Is there a gap in a chain that penalizes one entangled pair state?

Each site of an infinite chain has the states |0⟩, |1⟩, |2⟩, and H = Σhᵢ, where hᵢ acts on 2 consecutive sites as P₁ + P₂, with orthogonal projectors on
P₁: 2|00⟩ + |12⟩ − |21⟩
P₂: the span of |10⟩, |20⟩
Bound Δ, the infimum of the positive spectrum over all finite defects and domain walls between zero-energy states.

Lower bounds on the levels εₘ are rounded down.

The moves conserve the count N(1) − N(2). Up to period 3, the repeating patterns on which no term acts are 1 and 2.

On 3 sites, h₁+h₂ splits the strings on which it acts into connected classes:
000 012 021 120 210: [[8,2,−2,2,−2], [2,1,−1,0,0], [−2,−1,1,0,0], [2,0,0,7,−1], [−2,0,0,−1,7]]/6, characteristic polynomial x(x − 1)²(9x² − 18x + 2), eigenvalues 0, (3 − √7)/3, 1 (×2), (3 + √7)/3
001 100 112 121 211 (and 1 more with this spectrum): [[4,0,0,2,−2], [0,10,2,−2,0], [0,2,1,−1,0], [2,−2,−1,2,−1], [−2,0,0,−1,1]]/6, eigenvalues 0 (×2), 1/6, 1, 11/6
010 (and 7 more with this spectrum): 1

Lower bounds. Let εₘ be the least nonzero level of m consecutive terms with open ends. Terms more than 1 apart commute, so their products are ≥ 0, and ‖h‖ ≤ 1. Squaring the block and adding its translates, as Knabe did, then gives Δ ≥ (mεₘ − 1)/(m − 1), which no length below makes positive. A semidefinite program also looks for a γ for which H² − γH splits into positive m-term pieces and positive distant products, so Δ ≥ γ.
m | largest matrix | εₘ ≥ | in the class of | unknowns in the program | γ | seconds
2 | 5 | 0.1180 | 000 | 3 | fails (≈ −0.73) | 0.02
3 | 15 | 0.0754 | 0001 | 30 | none | 0.04
4 | 29 | 0.0506 | 00000 | 239 | none | 0.1
5 | 87 | 0.0350 | 000000 | – | not run | 0.08
6 | 181 | 0.0249 | 0000001 | – | not run | 0.3

Upper bounds. H maps a finite defect in such patterns only to other shapes and positions of it, and any positive level among these is at least Δ (z is the Bloch phase per step, tried at ±1). A search of hundreds of defects for low levels gave these examples:
- …111 0 111… cannot move. On it H = 1.
- …111 2 111… and …111 00 111… form a closed class, which travels in steps of 1. On it 6H = [[2−z−z⁻¹,2−2z⁻¹], [2−2z,10]]. Its rank is 1 at z = 1, with null vector (1, 0), but 2 at z = −1. So a band rises continuously from zero, as about 0.10 times the squared change in wave number.

Hence Δ = 0, and no block of any length could give a positive bound.